Building the Kantorovich potential of four electrons on 10 sites of a square lattice

A finite lattice model has four electrons, at most one per site. The sites are A (2,0), B (1,1), C (2,1), D (0,2), E (1,2), F (2,2), G (0,3), H (1,3), J (2,3), K (1,4):

      A
    B C
  D E F
  G H J
    K

The Coulomb pair energy 60/r is rounded to w = 60, 42, 30, 27, 21, 20, 19, 17, 15 at squared distances r² = 1, 2, 4, 5, 8, 9, 10, 13, 17. The mean occupations are ρ = A 0.15, B 0.35, C 0.35, D 0.3, E 0.9, F 0.9, G 0.2, H 0.35, J 0.35, K 0.15. A plan is a mixture of configurations (lists of occupied sites) with these means, and V is the least mean repulsion of any plan. No quantum state with these occupations has less.

The pair energies are
   B  C  D  E  F  G  H  J  K
A 42 60 21 27 30 17 19 20 15
B    60 42 60 42 27 30 27 20
C       27 42 60 21 27 30 19
D          60 30 60 42 27 27
E             60 42 60 42 30
F                27 42 60 27
G                   60 30 42
H                      60 60
J                         42

Given any potential u on the sites, call a configuration's repulsion minus its sum of u its net energy. If c is the lowest of the 210 net energies, averaging gives V ≥ c + Σ u_i ρ_i. Start from the Hartree potential Σ_{j≠i} w_ij ρ_j, rounded: u = A 113, B 160, C 157, D 149, E 160, F 148, G 137, H 169, J 156, K 119. The lowest is CDHJ, with c = 213 − 157 − 149 − 169 − 156 = −418, so V ≥ −418 + 608.8 = 190.8.

If every lowest configuration has at most k electrons in a set S, but ρ(S) > k, raising u on S by δ gains δ(ρ(S) − k), until a fuller configuration ties. Each step scans many sets for an S with a large gain. It lists the configurations that are lowest, then one that ties with them soonest and its present net energy.
1. S = EF has ρ = 1.8 but gets none from CDHJ. CEGJ has 1 there, at 207 − 157 − 160 − 137 − 156 = −403, so δ = 15. Now u = (113, 160, 157, 149, 175, 163, 137, 169, 156, 119), c = −418, V ≥ 217.8.
2. S = EF has ρ = 1.8 but gets at most 1 from CDHJ, CEGJ. AEFG has 2 there, at 203 − 113 − 175 − 163 − 137 = −385, so δ = 33. Now u = (113, 160, 157, 149, 208, 196, 137, 169, 156, 119), c = −451, V ≥ 244.2.
3. S = DEFJ has ρ = 2.45 but gets 2 from AEFG, CEGJ. CDEJ has 3 there, at 228 − 157 − 149 − 208 − 156 = −442, so δ = 9. Now u = (113, 160, 157, 158, 217, 205, 137, 169, 165, 119), c = −469, V ≥ 248.25.
4. S = BCF has ρ = 1.6 but gets 1 from AEFG, CDEJ, CEGJ. BDFH has 2 there, at 228 − 160 − 158 − 205 − 169 = −464, so δ = 5. Now u = (113, 165, 162, 158, 217, 210, 137, 169, 165, 119), c = −474, V ≥ 251.25.
5. S = EFHJ has ρ = 2.5 but gets 2 from AEFG, BDFH, CDEJ, CEFG, CEGJ. AEFH has 3 there, at 238 − 113 − 217 − 210 − 169 = −471, so δ = 3. Now u = (113, 165, 162, 158, 220, 213, 137, 172, 168, 119), c = −480, V ≥ 252.75.
6. S = BCEFHJ has ρ = 3.2 but gets at most 3 from AEFG, AEFH, BDFH, CDEJ, CEFG, CEGJ, DEFJ. BEFH has 4 there, at 294 − 165 − 220 − 213 − 172 = −476, so δ = 4. Now u = (113, 169, 166, 158, 224, 217, 137, 176, 172, 119), c = −492, V ≥ 253.55.
7. S = K has ρ = 0.15 but gets none from AEFH, BDFH, BEFH, CDEJ, CEFG, CEFH, CEGJ, DEFJ. BEFK has 1 there, at 239 − 169 − 224 − 217 − 119 = −490, so δ = 2. Now u = (113, 169, 166, 158, 224, 217, 137, 176, 172, 121), c = −492, V ≥ 253.85.
8. S = ABCFJ has ρ = 2.1 but gets 2 from AEFH, BDFH, BEFH, BEFK, CDEJ, CEFG, CEFH, CEGJ, DEFJ. BEFJ has 3 there, at 291 − 169 − 224 − 217 − 172 = −491, so δ = 1. Now u = (114, 170, 167, 158, 224, 218, 137, 176, 173, 121), c = −494, V ≥ 253.95.

The lowest configurations can now be mixed into ρ, and such a plan attains the bound:
probability | configuration | repulsion | sum of u
0.15 | AEFH | 27 + 30 + 19 + 60 + 60 + 42 = 238 | 732
0.15 | BEFK | 60 + 42 + 20 + 60 + 30 + 27 = 239 | 733
0.15 | CEFG | 42 + 60 + 21 + 60 + 42 + 27 = 252 | 746
0.15 | DEFJ | 60 + 30 + 27 + 60 + 42 + 60 = 279 | 773
0.1 | BDFH | 42 + 42 + 30 + 30 + 42 + 42 = 228 | 722
0.1 | BEFJ | 60 + 42 + 27 + 60 + 42 + 60 = 291 | 785
0.1 | CEFH | 42 + 60 + 27 + 60 + 60 + 42 = 291 | 785
0.05 | CDEJ | 27 + 42 + 30 + 60 + 27 + 42 = 228 | 722
0.05 | CEGJ | 42 + 21 + 30 + 42 + 42 + 30 = 207 | 701
Hence V = 0.15·238 + 0.15·239 + 0.15·252 + 0.15·279 + 0.1·228 + 0.1·291 + 0.1·291 + 0.05·228 + 0.05·207 = 253.95, which is 50.77 below the mean field, Σ_{i<j} w_ij ρ_i ρ_j ≈ 304.72. Relative to that 50.77, the gap was 124% initially, 19% after step 2, 5.3% after step 4, 0.79% after step 6 and 0.20% after step 7.

A state with this density exceeds V by its mean net energy above c. The next configurations are CEFK (2 above), BDFJ (3 above), BEFG (3 above), CDFH (3 above), EFGJ (3 above) and AEFG (4 above), which ties with one other. So any state with this density, quantum or classical, whose repulsion is at most 254.15 has at least 90% of its probability on the ten lowest ones.